An electron in a layer with an electric field: hypervirial bounds

In effective atomic units, H = −½ d²/dz² + 5z acts in the 1D continuum region 0 < z < 2, with ψ = 0 on both walls. The electric force is 5, towards the left wall. Use moments of the density to locate E, the second level, and its force on the wall at z = R = 2, meaning −∂E/∂R at fixed potential.

Bounds, including intermediate ones, are rounded outwards (lower ones down, upper ones up). Gaps come from the printed numbers.

With z = 2x and e = 8E, u = ψ obeys −u″ + Qu = eu, where Q = 80x. Let ∫u² dx = 1 and w = u′(1)². For g(0) = 0, the commutator with g∂ + ∂g gives ⟨Dg⟩ = g(1)w, where Dg = ½g‴ + 2(e − Q)g′ − Q′g. So
  g = x: w = 2e − 240⟨x⟩
  g = x²: w = 4e⟨x⟩ − 400⟨x²⟩
  g = x³: w = 6e⟨x²⟩ + 3 − 560⟨x³⟩
  g = x⁴: w = 8e⟨x³⟩ + 12⟨x⟩ − 720⟨x⁴⟩
  g = x⁵: w = 10e⟨x⁴⟩ + 30⟨x²⟩ − 880⟨x⁵⟩
  g = x⁶: w = 12e⟨x⁵⟩ + 60⟨x³⟩ − 1040⟨x⁶⟩
  g = x⁷: w = 14e⟨x⁶⟩ + 105⟨x⁴⟩ − 1200⟨x⁷⟩
  g = x⁸: w = 16e⟨x⁷⟩ + 168⟨x⁵⟩ − 1360⟨x⁸⟩
If Dg > 0 inside and g(1) ≤ 0, the two sides have opposite signs, so no level has that e. Dg is linear in e, so checking two energies excludes all between. The windows below are placed knowing the levels, from local-energy bounds.

g = −17x² + 135x³ − 388x⁴ + 531x⁵ − 354x⁶ + 93x⁷ has g(1) = 0 and
  Dg = e(−68x + 810x² − 3104x³ + 5310x⁴ − 4248x⁵ + 1302x⁶) + 405 − 4656x + 22730x² − 96840x³ + 289125x⁴ − 467280x⁵ + 368160x⁶ − 111600x⁷.
At e = 55 that is 405 − 8396x + 67280x² − 267560x³ + 581175x⁴ − 700920x⁵ + 439770x⁶ − 111600x⁷, which stays above 1.1 on 0 < x < 1, coming closest near x = 0.49.
At e = 58 that is 405 − 8600x + 69710x² − 276872x³ + 597105x⁴ − 713664x⁵ + 443676x⁶ − 111600x⁷, which stays above 0.8 on 0 < x < 1, coming closest near x = 0.52.
This excludes 55 ≤ e ≤ 58.

g = 2x − 33x² − 82x³ + 1392x⁴ − 4376x⁵ + 6111x⁶ − 4079x⁷ + 1065x⁸ has g(1) = 0 and
  Dg = e(4 − 132x − 492x² + 11136x³ − 43760x⁴ + 73332x⁵ − 57106x⁶ + 17040x⁷) − 246 + 16224x − 118080x² + 412580x³ − 1430535x⁴ + 4029800x⁵ − 6355440x⁶ + 4894800x⁷ − 1448400x⁸.
At e = 64 that is 10 + 7776x − 149568x² + 1125284x³ − 4231175x⁴ + 8723048x⁵ − 10010224x⁶ + 5985360x⁷ − 1448400x⁸, which stays above 3 on 0 < x < 1, coming closest near x = 0.53.
At e = 67 that is 22 + 7380x − 151044x² + 1158692x³ − 4362455x⁴ + 8943044x⁵ − 10181542x⁶ + 6036480x⁷ − 1448400x⁸, which stays above 5.2 on 0 < x < 1, coming closest near x = 0.15.
This excludes 64 ≤ e ≤ 67.

Local-energy bounds show that the second level is the only one between e = 67 and 105, with the next Δ ≈ 49.1 higher. For each degree of g, linear programs extend chains of excluded windows inwards from those two values until the steps become small, each aimed part of the way to the known level and checked exactly. On what is left, any g with g(1) = 1 puts w between the extremes of Dg.
degree | new windows | e ≥ | e ≤ | gap/Δ | w ≥ | w ≤ | seconds
4 | 0 | 67 | 105 | 0.77 | – | – | 0.04
6 | 0 | 67 | 105 | 0.77 | – | – | 0.06
8 | 2 | 69 | 105 | 0.73 | – | – | 0.1
10 | 4 | 74 | 105 | 0.63 | – | – | 0.2
12 | 12 | 79.6 | 85.1 | 0.11 | 34.2 | 43.6 | 0.5
14 | 12 | 80.71 | 81.08 | 0.0075 | 36.06 | 36.67 | 0.6
16 | 12 | 80.885 | 80.919 | 6.9e-4 | 36.351 | 36.406 | 0.7
The best of these give 10.1106 ≤ E ≤ 10.1149, and the force w/(2R³) = w/16 lies between 2.2719 and 2.2754.

The eigenfunction has e ≈ 80.90, ⟨x⟩ ≈ 0.5226 and ⟨x²⟩ ≈ 0.3319 (uncertified), so the first relation reads w ≈ 161.80 − 125.42 ≈ 36.4.